Choosing N-representability conditions beyond P, Q and G: 6 electrons in 6 orbitals of the benzenium ion with its C6–H12 and C6–H13 bonds stretched to 1.25 Å

The benzenium ion (C₆H₇⁺, SMILES C1=C[CH+]C=CC1, with its heavy atoms numbered from the left), with its C6–H12 and C6–H13 bonds stretched from 1.10 to 1.25 Å. Bond lengths in Å: C1–C2 1.37; C2–C3 1.40. We keep 6 electrons in 6 localized RHF/6-31G orbitals, and freeze the other 36. Filled in the mean field: 1 = σ(C6–H12), 2 = σ(C6–H13), 3 = π(C1–C2–C3). Empty: 4 = π*(C1–C2), 5 = σ*(C6–H12), 6 = σ*(C6–H13).

H = Σ h_pq E_pq + ½ Σ (pq|rs)(E_pq E_rs − δ_qr E_ps), where E_pq = a_p†a_q + b_p†b_q, and a and b annihilate up and down electrons. Our bounds are for this finite model, defined by these rounded integrals, with h_pq = h_qp, (pq|rs) = (qp|rs) = (rs|pq) and all others zero. Repulsion integrals under 15 were replaced by their mean field. All energies are in millihartree.
h11 = −2587, h22 = −2587, h33 = −1833, h44 = −1705, h55 = −1905, h66 = −1905, h12 = −137, h13 = −30, h14 = 44, h15 = −214, h16 = −60, h23 = 30, h24 = −44, h25 = −60, h26 = −214, h34 = −134, h45 = −9, h46 = 9, h56 = 20
(11|11) = 597, (11|22) = 391, (11|33) = 205, (11|44) = 259, (11|55) = 581, (11|66) = 388, (22|22) = 597, (22|33) = 205, (22|44) = 259, (22|55) = 388, (22|66) = 581, (33|33) = 407, (33|44) = 404, (33|55) = 197, (33|66) = 197, (44|44) = 490, (44|55) = 248, (44|66) = 248, (55|55) = 614, (55|66) = 387, (66|66) = 614
(12|12) = 22, (15|15) = 154, (16|16) = 17, (25|25) = 17, (26|26) = 154, (34|34) = 106, (56|56) = 17
(11|12) = 29, (11|14) = −51, (11|16) = 21, (11|24) = 18, (11|25) = 19, (11|26) = 89, (11|34) = 41, (11|45) = −15, (11|46) = 17, (22|12) = 29, (22|14) = −18, (22|15) = 89, (22|16) = 19, (22|24) = 51, (22|25) = 21, (22|34) = 41, (22|45) = −17, (22|46) = 15, (33|14) = 22, (33|15) = 26, (33|24) = −22, (33|26) = 26, (33|34) = −30, (44|13) = 21, (44|14) = 29, (44|15) = 39, (44|23) = −21, (44|24) = −29, (44|26) = 39, (44|34) = 48, (55|12) = 26, (55|14) = −50, (55|15) = −27, (55|16) = 19, (55|24) = 21, (55|25) = 16, (55|26) = 93, (55|34) = 38, (55|35) = 16, (55|46) = 19, (66|12) = 26, (66|14) = −21, (66|15) = 93, (66|16) = 16, (66|24) = 50, (66|25) = 19, (66|26) = −27, (66|34) = 38, (66|36) = −16, (66|45) = −19
(12|16) = 18, (12|25) = 18, (12|56) = 16, (15|26) = 43, (15|45) = −23, (16|25) = 15, (16|56) = 16, (25|56) = 16, (26|46) = 23

How cheaply can we bound the energy E of the lowest singlet to within 0.1? The variational 2-RDM (two-electron reduced density matrix) lower bound, or bootstrap, is a semidefinite program. Its unknowns are the one- and two-body moments (expectation values), and it minimizes ⟨H⟩ under conditions that the true state meets. The moments that it finds, the minimizer, need not be those of any state. They can be taken real, and averaged over spin rotations. We start with the sum rules ⟨N⟩ = 6, ⟨E_pq N⟩ = 6⟨E_pq⟩ and ⟨S²⟩ = 0, and with ⟨O†O⟩ ≥ 0 for every O that removes two electrons (the P condition), adds two (Q) or moves one (G). At each step we try further conditions, going on to larger ones, up to a limit, if none gains much. We shortlist them by their results, and from that list keep the cheapest that meets the target, or else the cheapest that gains at least nine tenths as much as the best.

For orbital 1, say, α1 = a1†a1, β1 = b1†b1, α1′ = 1 − α1, n1 = E11, m1 = 2 − n1, S1 is its spin, and z1, s1 and d1 project on zero, single and double occupation. A configuration lists the number of electrons in each orbital. The upper bound comes from a trial state, here the lowest singlet eigenvector, at −9306.637. Its main configurations, with their weights rounded down, are 222000 95.0%, 220200 1.9%, 022020 1.2%, 202002 1.2%, 112011 0.20%, 221100 0.13%. Numbers are computed in floating point unless they are called proved. Proved bounds are rounded outwards. Unproved energies and gains can be off by 1 in their last digit, as we round them so that they add up. Working uses the printed numbers, an expectation value given without working uses the unrounded moments, and a 0 may be a small number rounded.

Step 1. P, Q and G give −9308.768, which leaves a gap of 2.131. We show a few of the moments, rounded, in units of 10⁻⁵. We mostly pick ones that differ a lot from the trial state's, or that a test below depends on.
moment | meaning | trial state | minimizer
z2 | σ(C6–H13) empty | 1267 | 1430
m1n4 | holes in σ(C6–H12) times electrons in π*(C1–C2) | 144 | 3213
m2n4 | holes in σ(C6–H13) times electrons in π*(C1–C2) | 144 | 3213
m2n6 | holes in σ(C6–H13) times electrons in σ*(C6–H13) | 5268 | 5771
n5n6 | electrons in σ*(C6–H12) times electrons in σ*(C6–H13) | 296 | 789
S2·S5 | spin correlation of σ(C6–H13) and σ*(C6–H12) | 43 | 56
E51² | a pair from σ(C6–H12) to σ*(C6–H12) | −22233 | −23201
Against the trial state, the minimizer changes the terms of H that move no electrons by +3.58. Among the others, it saves most on moving a pair from σ(C6–H12) to σ*(C6–H12) (−1.49), then a pair from σ(C6–H13) to σ*(C6–H13) (−1.49), then a pair from π(C1–C2–C3) to π*(C1–C2) (−0.50).
With K = n4 + n5 + n6 electrons excited, ⟨K(K − 1)⟩/⟨K⟩ would be 1 for double excitations alone. It is 1.05 in the trial state and 2.30 in the minimizer, whose excitations come in larger bunches.

To find the numbered tests, we scan thousands of simple inequalities at the minimizer, and pick a few that it breaks, favouring short ones with a large estimated gain.

(1) The spin of σ*(C6–H12) can couple to σ(C6–H13) only while that holds one electron, and S2·S5 is −¾ in a singlet and ¼ in a triplet. So S2·S5 ≤ ¼ s2.
⟨¼ s2 − S2·S5⟩ = ¼(142) − 56 = −20.5, which is impossible. The trial state gives 18.4.

Erdahl's T2 condition is ⟨O†O + OO†⟩ ≥ 0 for any sum O of products of a creator followed by two annihilators. The three-body terms cancel.
(2) This tests the amplitude for moving two electrons from σ(C6–H13) and σ*(C6–H12) to σ(C6–H12) and σ*(C6–H13) with the T2 operators u = E56a2, v = E12a2 and w = E65a2, writing (u,v) for ⟨u†v + vu†⟩.
(u,u) = ⟨n6 + ½ m2n5 − ½ m2n6 − ½ n5n6 − 2 S5·S6⟩ = 2989 + ½(779) − ½(5771) − ½(789) − 2(−80) = 258.5
(v,v) = ⟨½ m1 + z2 − ½ m1m2⟩ = ½(3002) + 1430 − ½(755) = 2553.5
(w,w) = ⟨n5 − ½ m2n5 + ½ m2n6 − ½ n5n6 − 2 S5·S6⟩ = 2989 − ½(779) + ½(5771) − ½(789) − 2(−80) = 5250.5
(u,v) = ⟨½ E12E65⟩ = ½(−2293) = −1146.5
(u,w) = ⟨E65²⟩ = 553
(v,w) = ⟨½ E21E65⟩ = ½(−127) = −63.5
For O = 7u + 3v − w, (O,O) = 49(258.5) + 9(2553.5) + 5250.5 + 42(−1146.5) − 14(553) − 6(−63.5) = −14615.5, which is impossible. The trial state gives 4766.

T1 is like T2, but for products of three annihilators. T2′ extends T2 by letting each of its two squares add its own single annihilators, on any of the same orbitals, to O. Braces limit O to some orbitals. Three sets in braces give the orbitals for each of O's three factors. Doublet or quartet limits O to that spin. We can ask that a few orbitals have a positive reduced density matrix, with only the electron numbers and spins that the other orbitals can complete. Its higher moments are new unknowns, shared with any other condition on those orbitals.
A condition's cost is its number of Lagrange multipliers: one for an equation or inequality, and r(r + 1)/2 for each spin block with r rows, which makes 2034 for P, Q and G. Its least eigenvalue is that of its matrix at the current minimizer, in the moments' units, with a row for each distinct product of operators. Its gain is the rise in the bound when we add it and solve again. A density matrix has a row for each allowed state. Higher moments are chosen to make the least eigenvalue as large as possible, even where kept conditions share them.
To search for good orbitals for a type of condition, we estimate the gains of many choices, solve with up to three of the most promising, and list the best. Other candidates may just take the orbitals of a numbered test. In all we solve with 16 conditions, and list 8.
condition | cost | least eigenvalue | gain
(2) with any coefficients | 6 | −260 | 0.177
density matrix of {2,5} | 15 | −12 | 0.008
(1) for every choice of orbitals | 30 | – | 0.012
T2′ on {2,5} | 81 | −43 | 0.007
T2 on {1,5,6}†{2}{2,5,6} | 141 | −150 | 0.335
doublet T1 on {1,2,5,6} | 210 | −178 | 0.932
T1 on {1,2,5,6} | 220 | −178 | 0.932
quartet T2 on {1,2,5,6} | 300 | −161 | 0.964
We keep doublet T1 on {1,2,5,6}, and the gap falls to 1.199.

Step 2. The unit is now 10⁻⁴.
moment | meaning | trial state | minimizer
m1n4 | holes in σ(C6–H12) times electrons in π*(C1–C2) | 14 | 287
m2n4 | holes in σ(C6–H13) times electrons in π*(C1–C2) | 14 | 287
m2n6 | holes in σ(C6–H13) times electrons in σ*(C6–H13) | 527 | 551
n4n6 | electrons in π*(C1–C2) times electrons in σ*(C6–H13) | 15 | 280
E41 | an electron from σ(C6–H12) to π*(C1–C2) | −145 | −189
⟨K(K − 1)⟩/⟨K⟩ is 2.09, against 1.05 in the trial state.

(3) This tests the amplitude for moving an electron from π*(C1–C2) to σ*(C6–H13) with the T2 operators u = E52a6, v = E46a2 and w = E52a4.
(u,u) = ⟨n6 + ½ m2n5 − ½ m2n6 − ½ n5n6 − 2 S2·S5⟩ = 293 + ½(50) − ½(551) − ½(50) − 2(6) = 5.5
(v,v) = ⟨n6 + ½ m2n4 − ½ m2n6 − ½ n4n6 − 2 S4·S6⟩ = 293 + ½(287) − ½(551) − ½(280) − 2(−3) = 27
(w,w) = ⟨n4 − ½ m2n4 + ½ m2n5 − ½ n4n5 − 2 S2·S5⟩ = 457 − ½(287) + ½(50) − ½(280) − 2(6) = 186.5
(u,v) = ⟨−½ E52E24 − ½ E64E56⟩ = −½(12) − ½(22) = −17
(u,w) = ⟨E64 − ½ E64m2 − ½ E64n5⟩ = −47 − ½(−9) − ½(0) = −42.5
(v,w) = ⟨−½ E54E64⟩ = −½(−25) = 12.5
For O = 6u + 2v + w, (O,O) = 36(5.5) + 4(27) + 186.5 + 24(−17) + 12(−42.5) + 4(12.5) = −375.5, which is impossible. The trial state gives 412.

(4) This tests the amplitude for moving an electron from σ(C6–H13) to π*(C1–C2) with the T1 operators u = b2a3a4, v = a3a4b4 and w = a1a3b4.
(u,u) = ⟨β2α3α4 + β2′α3′α4′⟩ = ⟨½ n4 + ¼ m2m3 − ¼ m2n4 − ¼ m3n4 − ⅓ S2·S3 − ⅓ S2·S4 + ⅓ S3·S4⟩ = 5
(v,v) = ⟨α3α4β4 + α3′α4′β4′⟩ = ⟨½ m3 + d4 − ½ m3n4⟩ = 7
(w,w) = ⟨α1α3β4 + α1′α3′β4′⟩ = ⟨½ n4 + ¼ m1m3 − ¼ m1n4 − ¼ m3n4 + ⅓ S1·S3 − ⅓ S1·S4 − ⅓ S3·S4⟩ = 12
(u,v) = ⟨−b4†b2α3′ + b4†b2α4⟩ = ⟨½ E42n4 − ⅓ E42m3 + ⅙ E43E32⟩ = 15
(u,w) = ⟨−a4†b2†b4a1⟩ = ⟨−⅙ E21n4 − ⅓ E41E24⟩ = 3
(v,w) = ⟨a4†a1α3′ − a4†a1β4⟩ = ⟨−½ E41n4 + ⅙ E41m3 + ⅙ E43E31⟩ = 15
For O = 2u − 2v + w, (O,O) = 4(5) + 4(7) + 12 − 8(15) + 4(3) − 4(15) = −108, which is impossible. The trial state gives 16.9.

We solve with 19 conditions, and list 9.
condition | cost | least eigenvalue | gain
(4) alone | 1 | – | 0.073
T2 on {4,5}†{2}{4,6} | 46 | −7.1 | 0.020
T2′ on {4,5} | 81 | −2.5 | 0.002
density matrix of {2,3,4} | 105 | −4.2 | 0.193
T1 on {1,2,3,4} | 220 | −27 | 0.217
T1 on {2,3,4,6} | 220 | −16 | 0.199
quartet T2 on {2,4,5,6} | 300 | −18 | 0.187
quartet T2 on {1,2,5,6} | 300 | −1.5 | 0.051
doublet T1 on {1,6}{1,2,5}{2,4,6} | 351 | −18 | 0.262
The last addition has cut the gain of quartet T2 on {1,2,5,6} from 0.964 to 0.051. We keep doublet T1 on {1,6}{1,2,5}{2,4,6}, and the gap falls to 0.937.

Step 3.
moment | meaning | trial state | minimizer
m1m3 | holes in σ(C6–H12) times holes in π(C1–C2–C3) | 13 | 290
m1n4 | holes in σ(C6–H12) times electrons in π*(C1–C2) | 14 | 293
E41 | an electron from σ(C6–H12) to π*(C1–C2) | −145 | −176
E51² | a pair from σ(C6–H12) to σ*(C6–H12) | −2223 | −2259
E41m3 | an electron from σ(C6–H12) to π*(C1–C2), times holes in π(C1–C2–C3) | 2 | 31
⟨K(K − 1)⟩/⟨K⟩ is 1.94, against 1.05 in the trial state.

(5) This tests the amplitude for moving an electron from σ(C6–H12) to π*(C1–C2) with the T1 operators u = b1a3a4, v = a3a4b4 and w = a1a3b4.
(u,u) = ⟨β1α3α4 + β1′α3′α4′⟩ = ⟨½ n4 + ¼ m1m3 − ¼ m1n4 − ¼ m3n4 − ⅓ S1·S3 − ⅓ S1·S4 + ⅓ S3·S4⟩ = 5
(v,v) = ⟨α3α4β4 + α3′α4′β4′⟩ = ⟨½ m3 + d4 − ½ m3n4⟩ = 6
(w,w) = ⟨α1α3β4 + α1′α3′β4′⟩ = ⟨½ n4 + ¼ m1m3 − ¼ m1n4 − ¼ m3n4 + ⅓ S1·S3 − ⅓ S1·S4 − ⅓ S3·S4⟩ = 11
(u,v) = ⟨−b4†b1α3′ + b4†b1α4⟩ = ⟨½ E41n4 − ⅓ E41m3 + ⅙ E43E31⟩ = −13
(u,w) = ⟨−a1†b4†b1a4⟩ = ⟨⅔ S1·S4⟩ = −1
(v,w) = ⟨a4†a1α3′ − a4†a1β4⟩ = ⟨−½ E41n4 + ⅙ E41m3 + ⅙ E43E31⟩ = 13
For O = 2u + 2v − w, (O,O) = 4(5) + 4(6) + 11 + 8(−13) − 4(−1) − 4(13) = −97, which is impossible. The trial state gives 17.

We solve with 23 conditions, and list 11.
condition | cost | least eigenvalue | gain
T1 on {3}{4}{1,4} | 7 | −11 | 0.079
T2′ on {2,3} | 81 | −2.4 | 0.001
density matrix of {1,3,4} | 105 | −4.5 | 0.204
doublet T1 on {1,4}{1,3,5}{1,3,5} | 120 | −13 | 0.148
quartet T2 on {1,4,5}†{3,5}{1,4,5} | 120 | −12 | 0.096
quartet T1 | 210 | −7.6 | 0.077
T1 on {1,2,3,4} | 220 | −15 | 0.176
quartet T2 on {1,3,4,5} | 300 | −14 | 0.142
density matrix of {1,2,4,5} | 860 | −1.3 | 0.396
T1 on {1,2,4,5,6} | 875 | −14 | 0.402
T2′ on {1,4,5}†{1,3}{3,4,5} | 981 | −50 | 0.151
We keep the density matrix of {1,2,4,5}, and the gap falls to 0.541.

Step 4.
moment | meaning | trial state | minimizer
m2m3 | holes in σ(C6–H13) times holes in π(C1–C2–C3) | 13 | 187
m2n4 | holes in σ(C6–H13) times electrons in π*(C1–C2) | 14 | 187
m3n6 | holes in π(C1–C2–C3) times electrons in σ*(C6–H13) | 18 | 196
E43² | a pair from π(C1–C2–C3) to π*(C1–C2) | −2830 | −2860
E32E21 | electrons from σ(C6–H13) to π(C1–C2–C3) and from σ(C6–H12) to σ(C6–H13) | −1 | −32
Against the trial state, the minimizer changes the terms of H that move no electrons by +1.66. Among the others, it saves most on moving a pair from π(C1–C2–C3) to π*(C1–C2) (−0.32), then a pair from σ(C6–H13) to σ*(C6–H13) (−0.32), then two electrons from σ(C6–H12) and σ(C6–H13) to σ*(C6–H12) and σ*(C6–H13) (−0.27).
⟨K(K − 1)⟩/⟨K⟩ is 1.48, against 1.05 in the trial state.

(6) This tests the amplitude for moving an electron from σ(C6–H13) to π(C1–C2–C3) with the T1 operators u = a2a4a6, v = a3a4a6 and w = a1a2a6.
(u,u) = ⟨α2α4α6 + α2′α4′α6′⟩ = ⟨½ m2 − ¼ m2n4 − ¼ m2n6 + ¼ n4n6 + ⅓ S2·S4 + ⅓ S2·S6 + ⅓ S4·S6⟩ = 4
(v,v) = ⟨α3α4α6 + α3′α4′α6′⟩ = ⟨½ m3 − ¼ m3n4 − ¼ m3n6 + ¼ n4n6 + ⅓ S3·S4 + ⅓ S3·S6 + ⅓ S4·S6⟩ = 2
(w,w) = ⟨α1α2α6 + α1′α2′α6′⟩ = ⟨½ n6 + ¼ m1m2 − ¼ m1n6 − ¼ m2n6 + ⅓ S1·S2 + ⅓ S1·S6 + ⅓ S2·S6⟩ = 3
(u,v) = ⟨−a3†a2 + a3†a2α4 + a3†a2α6⟩ = ⟨−½ E32 + ⅙ E32n4 + ⅙ E32n6 − ⅙ E42E34 − ⅙ E62E36⟩ = 7
(u,w) = ⟨a4†a1α2′ − a4†a1α6⟩ = ⟨⅙ E41m2 − ⅙ E41n6 + ⅙ E42E21 + ⅙ E61E46⟩ = −3
(v,w) = ⟨a3†a4†a2a1⟩ = ⟨⅙ E31E42 − ⅙ E41E32⟩ = 0
For O = 2u − 2v + w, (O,O) = 4(4) + 4(2) + 3 − 8(7) + 4(−3) − 4(0) = −41, which is impossible. The trial state gives 19.8.

(7) This tests the amplitude for moving two electrons from σ(C6–H13) and σ*(C6–H12) to σ(C6–H12) and σ*(C6–H13) with the T2 operators u = E12a6, v = E32a6, w = E56a6 and x = E36a2.
(u,u) = ⟨m2 − ½ m1m2 + ½ m1n6 − ½ m2n6 − 2 S1·S2⟩ = 48
(v,v) = ⟨m2 − ½ m2m3 − ½ m2n6 + ½ m3n6 − 2 S2·S3⟩ = 22
(w,w) = ⟨½ n5 + d6 − ½ n5n6⟩ = 254
(x,x) = ⟨m2 − ½ m2m3 − ½ m2n6 + ½ m3n6 − 2 S3·S6⟩ = 24
(u,v) = ⟨−½ E31n6 + E32E21⟩ = −28
(u,w) = ⟨½ E12E65⟩ = −103
(u,x) = ⟨−½ E32E21 − ½ E61E36⟩ = 18
(v,w) = ⟨½ E32E65⟩ = 5
(v,x) = ⟨−½ m2 + ¼ m2m3 + ¼ m2n6 − ¼ m3n6 + S2·S3 − S2·S6 + S3·S6⟩ = −5
(w,x) = ⟨−½ E32E65 − ½ E62E35⟩ = −5
For O = 5u + 3v + 2w − x, (O,O) = 25(48) + 9(22) + 4(254) + 24 + 30(−28) + 20(−103) − 10(18) + 12(5) − 6(−5) − 4(−5) = −532, which is impossible. The trial state gives 359.

We solve with 16 conditions, and list 10.
condition | cost | least eigenvalue | gain
(6) with any coefficients | 6 | −5.0 | 0.019
(7) with any coefficients | 10 | −14 | 0.007
T1 on {6}{1,4}{2,3} | 46 | −5.0 | 0.019
T2 on {1,3,5}†{6}{2,6} | 51 | −7.1 | 0.011
density matrix of {2,3,4} | 105 | −2.0 | 0.100
quartet T1 | 210 | −8.7 | 0.077
doublet T1 on {4,6}{1,2,4}{2,3,4} | 300 | −8.0 | 0.065
quartet T2 on {1,2,3,4}†{2,4,6}{3,4,6} | 300 | −5.7 | 0.045
T1 on {1,2,4,5,6} | 875 | −3.4 | 0.135
T1 on {1,2,3,4,6} | 875 | −9.8 | 0.161
We keep T1 on {1,2,3,4,6}, and the gap falls to 0.380.

Step 5.
moment | meaning | trial state | minimizer
m2m3 | holes in σ(C6–H13) times holes in π(C1–C2–C3) | 13 | 166
m2n4 | holes in σ(C6–H13) times electrons in π*(C1–C2) | 14 | 165
m3n6 | holes in π(C1–C2–C3) times electrons in σ*(C6–H13) | 18 | 172
E43² | a pair from π(C1–C2–C3) to π*(C1–C2) | −2830 | −2852
E51E62 | electrons from σ(C6–H12) to σ*(C6–H12) and from σ(C6–H13) to σ*(C6–H13) | −688 | −715
⟨K(K − 1)⟩/⟨K⟩ is 1.41, against 1.05 in the trial state.

We solve with 22 conditions, and list 10.
condition | cost | least eigenvalue | gain
quartet T1 | 210 | −3.2 | 0.023
T1 on {1,3,4,5} | 220 | −3.2 | 0.010
quartet T2 on {1,2,5,6} | 300 | −0.75 | 0.008
T2′ on {2,3,4} | 606 | −30 | 0.026
density matrix of {1,2,5,6} | 860 | −0.05 | 0.119
T1 on {1,2,4,5,6} | 875 | −2.0 | 0.055
quartet T2 on {3,4,5,6}†{1,3,4,5,6}{2,3,4,5,6} | 1830 | −6.8 | 0.041
all of T1 | 2695 | −7.6 | 0.134
quartet T2 on {1,3,4,5,6}†{1,3,4,5,6}{2,3,4,5,6} | 2850 | −7.2 | 0.096
T2′ on {1,2,5,6} | 2928 | −2.0 | 0.062
We keep all of T1, and the gap falls to 0.246.

Step 6. The unit is now 10⁻⁵.
moment | meaning | trial state | minimizer
m2m3 | holes in σ(C6–H13) times holes in π(C1–C2–C3) | 128 | 1590
m2n4 | holes in σ(C6–H13) times electrons in π*(C1–C2) | 144 | 1600
n4n6 | electrons in π*(C1–C2) times electrons in σ*(C6–H13) | 150 | 1595
E43² | a pair from π(C1–C2–C3) to π*(C1–C2) | −28297 | −28442
E51E62 | electrons from σ(C6–H12) to σ*(C6–H12) and from σ(C6–H13) to σ*(C6–H13) | −6883 | −7140
⟨K(K − 1)⟩/⟨K⟩ is 1.40, against 1.05 in the trial state.

We solve with 9 conditions, and list 6.
condition | cost | least eigenvalue | gain
quartet T1 | 210 | 0 | 0.000
T2′ on {2,3,4} | 606 | −291 | 0.021
density matrix of {2,3,4,6} | 860 | −12 | 0.067
quartet T2 | 4095 | −6.1 | 0.018
T2′ on {1,2,4,5,6} | 10455 | −221 | 0.120
T2′ on {1,2,3,4,5,6}†{1,2,3,6}{1,2,3,5,6} | 14076 | −249 | 0.164
We keep T2′ on {1,2,3,4,5,6}†{1,2,3,6}{1,2,3,5,6}, and the gap falls to 0.082.

These six additions cost 19067, and meet the target. Leaving out each addition in turn would lose 0.000, 0.000, 0.002, 0.000, 0.013 and 0.164. So all of T1, the costliest that the target can spare, could now be dropped, which would save 2695 and leave a gap of 0.095. For comparison, P, Q and G would leave 0.315 with all of T1 at a cost of 2695, or 0.020 with all of T2′ at a cost of 30201.

For the conditions that we kept, the Lagrange multipliers write H as a constant plus terms with nonnegative expectation values (a sum-of-squares certificate, too long to print). Rounding them and the trial state, checking in exact arithmetic and rounding the result outwards proves −9306.720 ≤ E ≤ −9306.637.
Evaluating the certificate in the trial state shows where the remaining gap is, rounded so as to add up: 0.009 in P, 0.005 in Q, 0.020 in G, 0.004 in the density matrix of {1,2,4,5}, 0.008 in all of T1 and 0.036 in T2′ on {1,2,3,4,5,6}†{1,2,3,6}{1,2,3,5,6}. The other conditions have under 0.001 each.